Ground-state bootstrap of two coupled Kerr oscillators with two-photon driving

Bosonic modes a and b have, with no cut-off on the number of quanta,
  H = a†²a² − 3a†a − 3(a†² + a²) + b†²b² − 3b†b − 3(b†² + b²) + 0.25(a†b + b†a) + 2a†b†ab.
Bound its lowest eigenvalue E₀ on both sides.

Bounds, including derived ones, are rounded outwards (lower ones down, upper ones up). Widths and growth factors come from the printed numbers, and keep two significant digits.

Means are taken in a ground state, averaged over (a, b) → (−a, −b), (a, b) → (b, a) and complex conjugation, so they are real. The equations of motion are
  [a, H] = 2a†a² + 2b†ab − 6a† − 3a + 0.25b
  [b, H] = 2a†ab + 2b†b² + 0.25a − 6b† − 3b
Stationarity, ⟨[O, H]⟩ = 0, gives
  O = a²: 4⟨a†a³⟩ + 4⟨b†a²b⟩ − 4⟨a²⟩ − 12⟨a†a⟩ + 0.5⟨ab⟩ − 6 = 0
  O = ab: 4⟨a†a²b⟩ + 4⟨b†ab²⟩ + 0.25⟨a²⟩ − 4⟨ab⟩ − 12⟨b†a⟩ + 0.25⟨b²⟩ = 0
  O = b²: 4⟨a†ab²⟩ + 4⟨b†b³⟩ + 0.5⟨ab⟩ − 4⟨b²⟩ − 12⟨b†b⟩ − 6 = 0
No operator lowers the ground energy, so ⟨O†[H, O]⟩ ≥ 0:
  O = a: −2⟨a†²a²⟩ − 2⟨a†b†ab⟩ + 6⟨a²⟩ + 3⟨a†a⟩ − 0.25⟨b†a⟩ ≥ 0
  O = a†: 2⟨a†²a²⟩ + 2⟨a†b†ab⟩ − 6⟨a²⟩ + ⟨a†a⟩ + 0.25⟨b†a⟩ + 2⟨b†b⟩ − 3 ≥ 0
  O = a†a: 12⟨a²⟩ − 0.25⟨b†a⟩ ≥ 0
  O = a†b: −0.25⟨a†b†a²⟩ − 6⟨b†a²b⟩ + 6⟨a†ab²⟩ + 0.25⟨b†²ab⟩ − 0.25⟨b†a⟩ + 6⟨b²⟩ ≥ 0

By themselves, squares O†O with O above degree 2 add nothing, since their leading terms can't cancel. They count in the rows that impose both ⟨O†O⟩ ≥ 0 and ⟨O†[H, O]⟩ ≥ 0. The table has the least and greatest ⟨H⟩ that the constraints allow, for all O up to a degree, from exactly checked semidefinite duals. The width between them is relative to 2.17, the best upper bound's gain over the best coherent state, whose energy is about −21.391.

constraints | free moments | lower | upper | width | seconds
squares only | 15 | −23.68 | none | — | 0.04
both, degree 2 | 16 | −23.68 | −13.21 | 4.8 | 0.1
both, degree 3 | 33 | −23.643 | −22.90 | 0.34 | 0.3
both, degree 4 | 59 | −23.56401 | −23.493 | 0.033 | 1
both, degree 5 | 96 | −23.56390687 | −23.56372 | 8.6×10⁻⁵ | 8
both, degree 6 | 146 | −23.56390687 | −23.56390686 | 4.6×10⁻⁹ | 67

A trial state with 30 oscillator states a mode gives E₀ ≤ −23.56390686. With constraints left out at degree 5, and a looser tolerance that alone can cost up to 3×10⁻⁸, each bound's distance from the opposite end of the best interval, [−23.56390687, −23.56390686], grows by the factor in brackets:

restriction | lower | upper
O above degree 2 only annihilates | −23.605 (×4.1×10⁶) | −22.50 (×5700)
O above degree 2 has at most one creation operator | −23.56405 (×14000) | −23.464 (×530)
no O above degree 2 mixes modes | −23.635 (×7.1×10⁶) | −21.24 (×12000)
⟨O†[H, O]⟩ ≥ 0 only to degree 4, stationarity kept | −23.56390688 (×2.0) | −23.504 (×320)
⟨O†O⟩ only to degree 4 | −23.56390688 (×2.0) | −23.520 (×230)

With ⟨H⟩ at most the trial state's energy, the constraints bound other means, beside uncertified values.

mean of | certified at degree 5 | an optimum with squares only
a†a | [2.35199, 2.35200] | 2.37
a†²a² | [8.01996, 8.01997] | 8.11
a†² + a² | [5.00718, 5.00719] | 5.00
a†b + b†a | [−2.81826, −2.81824] | −2.96
a†b† + ab | [−2.52354, −2.52353] | −2.62
a†b†ab | [2.62791, 2.62792] | 2.55

The best coherent state, rounded to a = −1.5 and b = 1.5, gives E₀ ≤ −21.375. The ratio ⟨a†²a²⟩/⟨a†a⟩² is in [1.4497, 1.4498], so the quanta are bunched. The variance of i(a† − a) is in [0.6967, 0.6969], below the vacuum's 1. The covariance of a†a and b†b is negative, in [−2.90400, −2.90393].